Casimir inequalities for a spin-(½, ½, 1) Heisenberg strip with three sites, two triangles and one square per cell

Each cell n ∈ ℤ has spins aₙ, bₙ and cₙ of lengths ½, ½ and 1 (ħ = 1), and

H = Σₙ [aₙ·cₙ + aₙ·aₙ₊₁ + aₙ·bₙ₊₁ + bₙ·aₙ₊₁ + bₙ·cₙ₊₁ + cₙ·bₙ₊₁].

Bound the ground-state energy per cell, e, in exact rationals by adding angular momenta.

Bounds and percentage ranges are rounded outwards (lower ends down, upper ends up), but a fraction's decimal after ≈ is rounded to the nearest. The gap and percentages come from the printed bounds.

Averaged over n, let x = ⟨aₙ·cₙ⟩, y = ⟨aₙ·aₙ₊₁⟩, z = ⟨aₙ·bₙ₊₁ + bₙ·aₙ₊₁⟩/2 and u = ⟨bₙ·cₙ₊₁ + cₙ·bₙ₊₁⟩/2, so that e = x + y + 2z + 2u. A block here is two groups of spins, with one coupling inside each and one between them. The pairs in a group of total length A add up to [A(A + 1) − Σs(s + 1)]/2, and groups of lengths A ≥ B have a scalar product in [−B(A + 1), AB]. A block's lowest level, averaged over its images under the lattice's symmetries, is a linear inequality on the means, and a linear program combines these.

Single bonds give x ≥ −1, y ≥ −3/4, z ≥ −3/4 and u ≥ −1, so e ≥ −1 − 3/4 − 3/2 − 2 = −21/4 = −5.25.

Blocks of three spins:
- With a₁ + b₂ of length 0 or 1, c₁·(a₁ + b₂) + 2 a₁·b₂ is at least 0 − 3/2 = −3/2 or −2 + 1/2 = −3/2, so x + 2z + u ≥ −3/2 (the last optimum had −7/2).
- a₂·(a₁ + a₃) ≥ −½×(1 + 1), so y ≥ −1/2 (was −3/4).
- b₂·(c₁ + c₃) ≥ −½×(2 + 1), so u ≥ −3/4 (was −1).
Then e = (x + 2z + u) + y + u ≥ −3/2 − 1/2 − 3/4 = −11/4 = −2.75. An optimal point is x = −3/4, y = −1/2, z = 0, u = −3/4.

Blocks of four spins:
- With a₂ + c₂ of length ½ or 3/2, (b₁ + b₃)·(a₂ + c₂) + a₂·c₂ is at least −1 − 1 = −2 or −5/2 + 1/2 = −2, so x + 2z + 2u ≥ −2 (was −9/4).
Then e = (x + 2z + 2u) + y ≥ −2 − 1/2 = −5/2 = −2.5. An optimal point is x = 0, y = −1/2, z = −1/4, u = −3/4. Such blocks of five or six gain nothing in x, y, z and u alone.

Bring in the uncoupled p = ⟨aₙ·cₙ₊₂ + cₙ·aₙ₊₂⟩/2, q = ⟨aₙ·aₙ₊₂⟩ and r = ⟨cₙ·cₙ₊₂⟩, which must cancel in the end:
- a₂·(a₁ + c₂ + a₃) ≥ −½×(2 + 1), so x + 2y ≥ −3/2.
- With a₁ + c₁ + a₃ + c₃ of length 0, 1, 2 or 3, 4 b₂·(a₁ + c₁ + a₃ + c₃) + a₁·c₁ + a₁·a₃ + a₁·c₃ + c₁·a₃ + c₁·c₃ + a₃·c₃ is at least 0 − 11/4 = −11/4, −4 − 7/4 = −23/4, −6 + 1/4 = −23/4 or −8 + 13/4 = −19/4, so 2x + 8z + 8u + 2p + q + r ≥ −23/4.
- With a₁ + c₁ and a₃ + c₃ of lengths (½, ½), (½, 3/2), (3/2, ½) or (3/2, 3/2), −3 (a₁ + c₁)·(a₃ + c₃) + a₁·c₁ + 3 a₃·c₃ is at least −3/4 − 1 − 3 = −19/4, −9/4 − 1 + 3/2 = −7/4, −9/4 + 1/2 − 3 = −19/4 or −27/4 + 1/2 + 3/2 = −19/4, so 4x − 6p − 3q − 3r ≥ −19/4.
Then e = (1/6)(x + 2y) + (1/4)(2x + 8z + 8u + 2p + q + r) + (1/12)(4x − 6p − 3q − 3r) + (2/3)y ≥ −1/4 − 23/16 − 19/48 − 1/3 = −29/12 ≈ −2.4167. An optimal point is x = −1/2, y = −1/2, z = −3/64, u = −127/192, p = 13/192, q = 1/4, r = 17/32.

Bring in the uncoupled t = ⟨aₙ·cₙ₊₁ + cₙ·aₙ₊₁⟩/2, which must cancel in the end:
- With a₂ + a₃ + c₃ of length 0, 1 or 2, −2 c₁·(a₂ + a₃ + c₃) + a₂·a₃ + a₂·c₃ + a₃·c₃ is at least 0 − 7/4 = −7/4, −2 − 3/4 = −11/4 or −4 + 5/4 = −11/4, so x + y − 2p − 2r − t ≥ −11/4.
- With a₁ + c₂ + a₃ of length 0, 1 or 2, 4 a₂·(a₁ + c₂ + a₃) + a₁·c₂ + a₁·a₃ + c₂·a₃ is at least 0 − 7/4 = −7/4, −4 − 3/4 = −19/4 or −6 + 5/4 = −19/4, so 4x + 8y + q + 2t ≥ −19/4.
- With a₁ + c₁ + a₃ + c₃ of length 0, 1, 2 or 3, 6 b₂·(a₁ + c₁ + a₃ + c₃) + a₁·c₁ + a₁·a₃ + a₁·c₃ + c₁·a₃ + c₁·c₃ + a₃·c₃ is at least 0 − 11/4 = −11/4, −6 − 7/4 = −31/4, −9 + 1/4 = −35/4 or −12 + 13/4 = −35/4, so 2x + 12z + 12u + 2p + q + r ≥ −35/4.
- With a₂ + a₃ of length 0 or 1, −c₁·(a₂ + a₃) + a₂·a₃ is at least 0 − 3/4 = −3/4 or −1 + 1/4 = −3/4, so y − p − t ≥ −3/4.
- a₁·a₃ ≤ ½×½, so q ≤ 1/4.
Then e = (1/15)(x + y − 2p − 2r − t) + (1/10)(4x + 8y + q + 2t) + (7/50)(2x + 8z + 8u + 2p + q + r) + (11/150)(2x + 12z + 12u + 2p + q + r) + (2/75)(4x − 6p − 3q − 3r) + (2/15)(y − p − t) − (7/30)q ≥ −11/60 − 19/40 − 161/200 − 77/120 − 19/150 − 1/10 − 7/120 = −239/100 = −2.39. An optimal point is x = −2/5, y = −49/100, z = −13/50, u = −49/100, p = 0, q = 1/4, r = 4/5, t = 13/50.

All two-group blocks of up to six among nine consecutive spins (ordered a₁, b₁, c₁, a₂, …), with 18 unknowns, give e ≥ −2.3201 from 13 inequalities, a separate certificate that is not printed. The uncoupled p, q, r and t were picked with hindsight, by trying subsets of the means in this program's certificate.

From above, take products of blocks in which two groups at full length are coupled to their least total spin. The projection theorem gives the moments, and a bond between blocks has their product. Periods of 1, 2 and 3 cells were searched.
- Single spins, repeated every two cells: point a₁, b₁, c₁ up and a₂, b₂, c₂ down. Then x = 1/2, y = −1/4, z = −1/4 and u = −1/2, so e ≤ −5/4 = −1.25.
- Pairs, repeated every two cells: couple c₁ with b₂ to total spin ½, pointing down, so that ⟨c₁·b₂⟩ = −1, ⟨cᶻ₁⟩ = −2/3 and ⟨bᶻ₂⟩ = 1/6; likewise c₂ with b₃, pointing up; point a₁ up and a₂ down. Then x = −1/3, y = −1/4, z = 1/12 and u = (−2×1 − 2×1/9)/4 = −5/9, so e ≤ −55/36 ≈ −1.5278.
- Up to four spins, repeated every cell: couple a₁ + b₂ (spin 1) with c₁ to a singlet, so that, for example, ⟨a₁·c₁⟩ = −1. Then x = −1, y = 0, z = (0 + 1/4)/2 = 1/8 and u = (−1 + 0)/2 = −1/2, so e ≤ −7/4 = −1.75.

Numerically, locally translation-invariant density matrices on 9 spins certify e ≥ −2.199 (0.6 s for the best cluster tried), and a matrix-product state of bond dimension 32 certifies e ≤ −2.084 (2 s). The gap between the rational bounds −2.3201 (from all two-group blocks) and −7/4 is 0.570, about 27% of |e| ≈ 2.084. By the numerical bounds, the rational lower bound's own error is 21 to 42% of that gap.

The matrix-product state has x = −0.598, y = −0.342, z = 0.122, u = −0.694, p = −0.235, q = 0.139, r = 0.700 and t = 0.262 (uncertified). Its excess over −239/100, which includes its own error, is the sum of each inequality's slack times its multiplier:

inequality | slack | multiplier | product
x + y − 2p − 2r − t ≥ −11/4 | 0.618 | 1/15 | 0.041
4x + 8y + q + 2t ≥ −19/4 | 0.285 | 1/10 | 0.029
2x + 8z + 8u + 2p + q + r ≥ −23/4 | 0.347 | 7/50 | 0.049
2x + 12z + 12u + 2p + q + r ≥ −35/4 | 1.059 | 11/150 | 0.078
4x − 6p − 3q − 3r ≥ −19/4 | 1.251 | 2/75 | 0.033
y − p − t ≥ −3/4 | 0.381 | 2/15 | 0.051
q ≤ 1/4 | 0.111 | 7/30 | 0.026

These products, from the rounded means, add up to 0.307.

With coupling J on the u bonds, e = x + y + 2z + 2Ju. Keep to coupled pairs. Other blocks then matter too:
- a₂·(b₁ + c₂ + a₃ + b₃) ≥ −½×(5/2 + 1), so x + y + 2z ≥ −7/4.
- a₂·(a₁ + b₁ + c₂ + a₃ + b₃) ≥ −½×(3 + 1), so x + 2y + 2z ≥ −2.

J | optimal x, y, z, u | e ≥
0 to 1/4 | −2/3, −1/4, −5/12, 0 | −7/4
1/4 to 1 | −1/2, −1/2, −1/4, −1/2 | −3/2 − J
1 to 4 | −1/2, −1/2, 0, −3/4 | −1 − (3/2)J